CO¹²⁺ at a bond length of 0.14: a two-sided bound from Temple's inequality, with a James–Coolidge function

Electrons 1 and 2 move around two fixed nuclei on the z axis: A, of charge 8, at z = −0.07, and B, of charge 6, at z = 0.07. Electron 1's distances from them are a₁ and b₁, electron 2's are a₂ and b₂, u is the distance between the electrons, and ∇ acts on the coordinates of both. E is the ground-state energy. In atomic units, without the constant Coulomb energy between A and B,
  H = −∇²/2 + V, with V = −8/a₁ − 8/a₂ − 6/b₁ − 6/b₂ + 1/u.
The task is to bound E from both sides, without a basis set. Proved bounds are rounded outwards at each step, starting from unrounded values, and the window comes from the printed bounds.

Use the prolate spheroidal coordinates λ₁ = (a₁ + b₁)/0.14 and μ₁ = (a₁ − b₁)/0.14, let p₁ = λ₁² − μ₁², and likewise for electron 2, so that V = 1/u − 200λ₁/p₁ − 200λ₂/p₂ + 200μ₁/(7p₁) + 200μ₂/(7p₂). The ground state is unique and positive, so it is a function of λ₁, μ₁, λ₂, μ₂ and u that is symmetric in 1 and 2. With Δ = ∇²,
  |∇λ₁|² = 10000(λ₁² − 1)/(49p₁), |∇μ₁|² = 10000(1 − μ₁²)/(49p₁), |∇u|² = 2, Δλ₁ = 20000λ₁/(49p₁), Δμ₁ = −20000μ₁/(49p₁), Δu = 4/u,
  ∇λ₁·∇u = (λ₁(p₁ − λ₂² − μ₂² + 10000u²/49) + 2λ₂μ₁μ₂)/(2up₁),
  ∇μ₁·∇u = −(μ₁(−p₁ − λ₂² − μ₂² + 10000u²/49) + 2λ₁λ₂μ₂)/(2up₁),
and likewise with 1 and 2 exchanged. The other products of gradients are 0.

Let E₁ be the next level among states of this form. On these states (H − E)(H − E₁) ≥ 0, as no level lies between. For a trial state with mean ⟨H⟩ < E₁ and variance σ² = ⟨H²⟩ − ⟨H⟩², that gives
  ⟨H⟩ − σ²/(E₁ − ⟨H⟩) ≤ E ≤ ⟨H⟩ (Temple's inequality).
E₁ may be replaced by a proved lower bound that is still above ⟨H⟩, but not by a variational estimate, which is too high. So first bound E₁ from below.

Leaving out the repulsion can only lower each level, and leaves sums of two orbital energies. The two orbitals have opposite angular momenta about the axis, and a larger angular momentum costs more. The lowest such state of this form is 1σ², and every other is at least as high as 1σ2σ or 1π².

To bound the orbital energies from below, let T = (k² − ∇²)/2 for one electron, and let −U be its attraction to the nuclei. By the Birman–Schwinger principle, it has as many levels below −k²/2 as kT⁻¹U has eigenvalues above k. For one nucleus of charge Z, that operator's eigenvalues are Z/n, and its eigenfunctions are the Sturmians of shell n, which are hydrogen-like orbitals that all have the exponent k. Keep the shells n ≤ N on each nucleus, and raise its other eigenvalues to Z/(N + 1). The result is the constant 14/(N + 1) plus an operator of finite rank, whose eigenvalues come from the Sturmians' overlaps, such as (1 + kR) exp(−kR) for two 1s Sturmians a distance R apart. Solving for k, separately for each parity in x and y, gives these lower bounds:
  orbital | N = 1 | N = 2 | N = 3
  1σ | −75.28 | −73.09 | −72.61
  2σ | −32.52 | −28.41 | −27.82
  1π | −24.51 | −23.47 | −23.35
Those for N = 3 were verified in interval arithmetic. They give −100.43 for 1σ2σ and −46.70 for 1π², which proves E₁ ≥ −100.43.

Now take ψ = P exp(−S), with P a polynomial and S = α(λ₁ + λ₂) + β(μ₁ + μ₂). Then
  Hψ = (WP + ∇S·∇P − ΔP/2) exp(−S), with W = V + ΔS/2 − |∇S|²/2.
If every term of P has a factor 1 + u/2 or u², the pole 1/u cancels. The variance is the mean square of Hψ/ψ − ⟨H⟩, the deviation of the local energy. The tables of regions show where that is large, but do not steer the search. Each round screens the unused terms in a fixed list of 46, with rough integrals and exponents. It shortlists the three that look best and, at random, up to three that look poorer, optimizes these more accurately, and keeps whichever gives the least σ². From round 4 on, it also keeps the runner-up, not counting near-ties, if that cuts σ² by a further 12% or so. For each state that is kept, P is optimized again after S is rounded. These rounds are only computed, and the last state is then treated rigorously.

Start with S = 0.8(λ₁ + λ₂) + 0.2(μ₁ + μ₂) and P = 1 + u/2.
Then ⟨H⟩ ≈ −137.6 and σ² ≈ 290. Temple's correction is about 290/37 ≈ 7.8.

Round 1. Of five regions, which may overlap, these have the largest shares of the variance:
  region | probability | share of σ² | mean deviation there
  u < 0.1 | 11% | 23% | 2
  an electron within 0.05 of a nucleus | 17% | 68% | −11
  μ₁μ₂ < −0.4 | 10% | 23% | −15
With the parameters that minimize σ² for each shortlisted term:
  term | its coefficient | ⟨H⟩ | σ²
  (1 + u/2)(μ₁² + μ₂²) | 0.12 | −138.06 | 11.3
  (1 + u/2)(λ₁μ₂² + λ₂μ₁²) | 0.039 | −137.99 | 67.6
  (1 + u/2)(λ₁μ₁² + λ₂μ₂²) | 0.099 | −137.85 | 63.3
  (1 + u/2)(λ₁³ + λ₂³) | no gain (meaning under about 1%)
Keep (1 + u/2)(μ₁² + μ₂²). Rounded, S = 0.78(λ₁ + λ₂) + 0.15(μ₁ + μ₂) and P = (1 + u/2)(1 + 0.12(μ₁² + μ₂²)).
Then ⟨H⟩ ≈ −138.06 and σ² ≈ 11. Temple's correction is about 11/38 ≈ 0.29.

Round 2. Of five regions, which may overlap, these have the largest shares of the variance:
  region | probability | share of σ² | mean deviation there
  u < 0.1 | 10% | 26% | −3
  an electron within 0.05 of a nucleus | 18% | 33% | 0.5
  μ₁μ₂ > 0.4 | 11% | 19% | −2.1
With the parameters that minimize σ² for each shortlisted term:
  term | its coefficient | ⟨H⟩ | σ²
  u²(λ₁ + λ₂) | −0.082 | −138.11 | 7.25
  u²(λ₁μ₂² + λ₂μ₁²) | −0.016 | −138.07 | 11.1
  u² | −0.74 | −138.11 | 5.38
  (1 + u/2)(λ₁² + λ₂²) | −0.0051 | −138.10 | 7.63
  (1 + u/2)(μ₁³ + μ₂³) | 0.0065 | −138.06 | 10.7
  u²(μ₁²μ₂ + μ₁μ₂²) | no gain
Keep u². Rounded, S = 0.77(λ₁ + λ₂) + 0.15(μ₁ + μ₂) and P = (1 + u/2)(1 + 0.12(μ₁² + μ₂²)) − 0.7u².
Then ⟨H⟩ ≈ −138.11 and σ² ≈ 5.4. Temple's correction is about 5.4/38 ≈ 0.14.

Round 3. Of five regions, which may overlap, these have the largest shares of the variance:
  region | probability | share of σ² | mean deviation there
  u < 0.1 | 11% | 22% | −1.4
  an electron within 0.05 of a nucleus | 18% | 48% | 0.1
  μ₁μ₂ > 0.4 | 11% | 23% | −0.2
With the parameters that minimize σ² for each shortlisted term:
  term | its coefficient | ⟨H⟩ | σ²
  (1 + u/2)(μ₁³ + μ₂³) | 0.0057 | −138.11 | 4.79
  u³(μ₁³ + μ₂³) | 0.11 | −138.11 | 5.24
  (1 + u/2)(λ₁²μ₁ + λ₂²μ₂) | no gain
  (1 + u/2)(λ₁μ₂² + λ₂μ₁²) | −0.0018 | −138.11 | 5.28
  (1 + u/2)(λ₁² + λ₂²) | −0.0029 | −138.12 | 4.42
  (1 + u/2)(λ₁³ + λ₂³) | −0.00026 | −138.12 | 4.91
Keep (1 + u/2)(λ₁² + λ₂²). Rounded, S = 0.76(λ₁ + λ₂) + 0.15(μ₁ + μ₂) and P = (1 + u/2)(1 + 0.12(μ₁² + μ₂²) − 0.003(λ₁² + λ₂²)) − 0.6u².
Then ⟨H⟩ ≈ −138.12 and σ² ≈ 4.5. Temple's correction is about 4.5/38 ≈ 0.12.

Round 4. Of five regions, which may overlap, these have the largest shares of the variance:
  region | probability | share of σ² | mean deviation there
  u < 0.1 | 11% | 23% | −1.6
  an electron within 0.05 of a nucleus | 18% | 51% | within ±0.05
  μ₁μ₂ > 0.4 | 11% | 22% | within ±0.05
With the parameters that minimize σ² for each shortlisted term:
  term | its coefficient | ⟨H⟩ | σ²
  (1 + u/2)(λ₁μ₂ + λ₂μ₁) | no gain
  u²(λ₁²μ₂ + λ₂²μ₁) | no gain
  u³ | 0.86 | −138.13 | 3.81
  u³(λ₁μ₂ + λ₂μ₁) | no gain
Two more, within 2% of the best, are left out of the table.
Keep u³. Rounded, S = 0.76(λ₁ + λ₂) + 0.15(μ₁ + μ₂) and P = (1 + u/2)(1 + 0.12(μ₁² + μ₂²) − 0.0034(λ₁² + λ₂²)) − 0.9u² + 0.8u³.
Then ⟨H⟩ ≈ −138.13 and σ² ≈ 3.9. Temple's correction is about 3.9/38 ≈ 0.10.

Round 5. Of five regions, which may overlap, these have the largest shares of the variance:
  region | probability | share of σ² | mean deviation there
  u < 0.1 | 11% | 19% | −0.6
  an electron within 0.05 of a nucleus | 18% | 58% | 0.4
  μ₁μ₂ > 0.4 | 11% | 20% | 0.2
With the parameters that minimize σ² for each shortlisted term:
  term | its coefficient | ⟨H⟩ | σ²
  (1 + u/2)(λ₁μ₁ + λ₂μ₂) | no gain
  u²(λ₁μ₂² + λ₂μ₁²) | −0.027 | −138.13 | 3.07
  u⁴(μ₁ + μ₂) | no gain
  u²(λ₁μ₁μ₂ + λ₂μ₁μ₂) | no gain
Two more, within 2% of the best, are left out of the table.
Keep u²(λ₁μ₂² + λ₂μ₁²). Rounded, S = 0.756(λ₁ + λ₂) + 0.148(μ₁ + μ₂) and P = (1 + u/2)(1 + 0.12(μ₁² + μ₂²) − 0.004(λ₁² + λ₂²)) − u² + u³ − 0.027u²(λ₁μ₂² + λ₂μ₁²).
Then ⟨H⟩ ≈ −138.13 and σ² ≈ 3.2. Temple's correction is about 3.2/38 ≈ 0.084.

Round 6. With the parameters that minimize σ² for each shortlisted term:
  term | its coefficient | ⟨H⟩ | σ²
  u²(λ₁ + λ₂) | no gain
  (1 + u/2)(λ₁³ + λ₂³) | 0.00056 | −138.13 | 2.69
  u²(μ₁³ + μ₂³) | 0.056 | −138.13 | 2.83
  u³(μ₁ + μ₂) | no gain
  u²(λ₁λ₂μ₁ + λ₁λ₂μ₂) | no gain
  (1 + u/2)(μ₁³ + μ₂³) | 0.0058 | −138.13 | 2.46
The table's best two together give σ² ≈ 2.07.
Keep (1 + u/2)(μ₁³ + μ₂³) and (1 + u/2)(λ₁³ + λ₂³). Rounded, S = 0.747(λ₁ + λ₂) + 0.156(μ₁ + μ₂) and P = (1 + u/2)(1 + 0.12(μ₁² + μ₂²) − 0.0086(λ₁² + λ₂²) + 0.006(μ₁³ + μ₂³) + 0.0006(λ₁³ + λ₂³)) − 0.9u² + 0.9u³ − 0.03u²(λ₁μ₂² + λ₂μ₁²).
Then ⟨H⟩ ≈ −138.13 and σ² ≈ 2.1. Temple's correction is about 2.1/38 ≈ 0.055.

Round 7. Of five regions, which may overlap, these have the largest shares of the variance:
  region | probability | share of σ² | mean deviation there
  u < 0.1 | 11% | 22% | −0.4
  an electron within 0.05 of a nucleus | 18% | 56% | 0.3
  μ₁μ₂ > 0.4 | 11% | 27% | 0.6
With the parameters that minimize σ² for each shortlisted term:
  term | its coefficient | ⟨H⟩ | σ²
  (1 + u/2)(λ₁μ₂² + λ₂μ₁²) | −0.0040 | −138.13 | 1.86
  u²(λ₁μ₂ + λ₂μ₁) | no gain
  u²(μ₁² + μ₂²) | −0.12 | −138.13 | 1.98
  (1 + u/2)(λ₁ + λ₂) | 0.069 | −138.13 | 1.49
Keep (1 + u/2)(λ₁ + λ₂). Rounded, S = 0.793(λ₁ + λ₂) + 0.155(μ₁ + μ₂) and P = (1 + u/2)(1 + 0.142(μ₁² + μ₂²) − 0.0155(λ₁² + λ₂²) + 0.007(μ₁³ + μ₂³) + 0.0011(λ₁³ + λ₂³) + 0.07(λ₁ + λ₂)) − u² + 0.8u³ − 0.008u²(λ₁μ₂² + λ₂μ₁²).
Then ⟨H⟩ ≈ −138.13 and σ² ≈ 1.5. Temple's correction is about 1.5/38 ≈ 0.039.

Round 8. With the parameters that minimize σ² for each shortlisted term:
  term | its coefficient | ⟨H⟩ | σ²
  u²(λ₁² + λ₂²) | −0.014 | −138.13 | 1.33
  u³(μ₁ + μ₂) | no gain
Two more, within 2% of the best, are left out of the table.
Keep u²(λ₁² + λ₂²). Rounded, S = 0.798(λ₁ + λ₂) + 0.155(μ₁ + μ₂) and P = (1 + u/2)(1 + 0.146(μ₁² + μ₂²) − 0.018(λ₁² + λ₂²) + 0.007(μ₁³ + μ₂³) + 0.0016(λ₁³ + λ₂³) + 0.08(λ₁ + λ₂)) − 1.2u² + 1.8u³ − 0.005u²(λ₁μ₂² + λ₂μ₁²) − 0.014u²(λ₁² + λ₂²).
Then ⟨H⟩ ≈ −138.13 and σ² ≈ 1.4. Temple's correction is about 1.4/38 ≈ 0.037.

Round 9. Of five regions, which may overlap, these have the largest shares of the variance:
  region | probability | share of σ² | mean deviation there
  u < 0.1 | 11% | 27% | −0.1
  an electron within 0.05 of a nucleus | 18% | 56% | 0.3
  μ₁μ₂ > 0.4 | 11% | 29% | 0.1
With the parameters that minimize σ² for each shortlisted term:
  term | its coefficient | ⟨H⟩ | σ²
  u²(λ₁ + λ₂) | no gain
  (1 + u/2)(λ₁μ₂² + λ₂μ₁²) | 0.0047 | −138.13 | 1.24
  (1 + u/2)(λ₁μ₁ + λ₂μ₂) | 0.0020 | −138.13 | 1.31
  μ₁μ₂(1 + u/2) | −0.0045 | −138.13 | 1.29
  u³(λ₁ + λ₂) | no gain
One more, within 2% of the best, is left out of the table.
Keep (1 + u/2)(λ₁μ₂² + λ₂μ₁²). Rounded, S = 0.816(λ₁ + λ₂) + 0.155(μ₁ + μ₂) and P = (1 + u/2)(1 + 0.147(μ₁² + μ₂²) − 0.019(λ₁² + λ₂²) + 0.007(μ₁³ + μ₂³) + 0.00173(λ₁³ + λ₂³) + 0.11(λ₁ + λ₂) + 0.0047(λ₁μ₂² + λ₂μ₁²)) − 1.4u² + 2u³ − 0.016u²(λ₁μ₂² + λ₂μ₁²) − 0.016u²(λ₁² + λ₂²).
Then ⟨H⟩ ≈ −138.13 and σ² ≈ 1.3. Temple's correction is about 1.3/38 ≈ 0.034.

Round 10. With the parameters that minimize σ² for each shortlisted term:
  term | its coefficient | ⟨H⟩ | σ²
  (1 + u/2)(λ₁μ₁μ₂ + λ₂μ₁μ₂) | −0.0018 | −138.13 | 1.19
  (1 + u/2)(λ₁²λ₂ + λ₁λ₂²) | no gain
  μ₁μ₂(1 + u/2) | −0.0060 | −138.13 | 1.18
  μ₁μ₂u² | −0.16 | −138.13 | 1.14
Keep μ₁μ₂u². Rounded, S = 0.818(λ₁ + λ₂) + 0.156(μ₁ + μ₂) and P = (1 + u/2)(1 + 0.147(μ₁² + μ₂²) − 0.018(λ₁² + λ₂²) + 0.008(μ₁³ + μ₂³) + 0.0016(λ₁³ + λ₂³) + 0.11(λ₁ + λ₂) + 0.005(λ₁μ₂² + λ₂μ₁²)) − 1.3u² + 1.6u³ − 0.02u²(λ₁μ₂² + λ₂μ₁²) − 0.0116u²(λ₁² + λ₂²) − 0.2μ₁μ₂u².
Then ⟨H⟩ ≈ −138.13 and σ² ≈ 1.2. Temple's correction is about 1.2/38 ≈ 0.032.

Round 11. Of five regions, which may overlap, these have the largest shares of the variance:
  region | probability | share of σ² | mean deviation there
  u < 0.1 | 11% | 26% | within ±0.05
  an electron within 0.05 of a nucleus | 18% | 60% | 0.3
  μ₁μ₂ > 0.4 | 11% | 29% | −0.2
With the parameters that minimize σ² for each shortlisted term:
  term | its coefficient | ⟨H⟩ | σ²
  (1 + u/2)(μ₁ + μ₂) | 0.013 | −138.13 | 1.13
  u²(λ₁ + λ₂) | 0.15 | −138.13 | 1.04
  (1 + u/2)(λ₁μ₁² + λ₂μ₂²) | 0.0043 | −138.13 | 1.10
  u³(λ₁μ₁ + λ₂μ₂) | no gain
  u²(λ₁μ₁μ₂ + λ₂μ₁μ₂) | 0.048 | −138.13 | 1.09
Keep u²(λ₁ + λ₂). Rounded, S = 0.831(λ₁ + λ₂) + 0.156(μ₁ + μ₂) and P = (1 + u/2)(1 + 0.15(μ₁² + μ₂²) − 0.021(λ₁² + λ₂²) + 0.008(μ₁³ + μ₂³) + 0.002(λ₁³ + λ₂³) + 0.138(λ₁ + λ₂) + 0.008(λ₁μ₂² + λ₂μ₁²)) − 1.7u² + u³ − 0.02u²(λ₁μ₂² + λ₂μ₁²) − 0.028u²(λ₁² + λ₂²) − 0.2μ₁μ₂u² + 0.15u²(λ₁ + λ₂).
Then ⟨H⟩ ≈ −138.13 and σ² ≈ 1.1. Temple's correction is about 1.1/38 ≈ 0.029.

Round 12. With the parameters that minimize σ² for each shortlisted term:
  term | its coefficient | ⟨H⟩ | σ²
  (1 + u/2)(λ₁λ₂μ₁ + λ₁λ₂μ₂) | no gain
  μ₁μ₂u³ | 0.69 | −138.13 | 1.00
  u²(λ₁²μ₁ + λ₂²μ₂) | no gain
  u²(λ₁μ₁μ₂ + λ₂μ₁μ₂) | 0.054 | −138.13 | 0.993
  (1 + u/2)(λ₁μ₁² + λ₂μ₂²) | 0.0059 | −138.13 | 0.970
Keep (1 + u/2)(λ₁μ₁² + λ₂μ₂²). Rounded, S = 0.839(λ₁ + λ₂) + 0.156(μ₁ + μ₂) and P = (1 + u/2)(1 + 0.146(μ₁² + μ₂²) − 0.021(λ₁² + λ₂²) + 0.008(μ₁³ + μ₂³) + 0.002(λ₁³ + λ₂³) + 0.15(λ₁ + λ₂) + 0.009(λ₁μ₂² + λ₂μ₁²) + 0.006(λ₁μ₁² + λ₂μ₂²)) − 1.9u² + 1.1u³ − 0.02u²(λ₁μ₂² + λ₂μ₁²) − 0.03u²(λ₁² + λ₂²) − 0.2μ₁μ₂u² + 0.18u²(λ₁ + λ₂).
Then ⟨H⟩ ≈ −138.13 and σ² ≈ 1.0. Temple's correction is about 1.0/38 ≈ 0.026.
One more round still finds a gain, but only 12 rounds were planned, so stop here.

For the last state kept, Neumann's expansion of 1/u reduces the integrals to one dimension, where they were enclosed in interval arithmetic. One term of (Hψ)² has a factor 1/u², which that expansion can't treat. It is the square of a vector's component along the line between the electrons, and where they are close it was bounded by the whole vector's square, which adds a little to the variance. The result is ⟨H⟩ ≈ −138.13257 and σ² ≤ 1.01. Temple's correction is at most 1.01/37.7 ≤ 0.0268, which proves −138.1594 ≤ E ≤ −138.1325, a window of 0.027.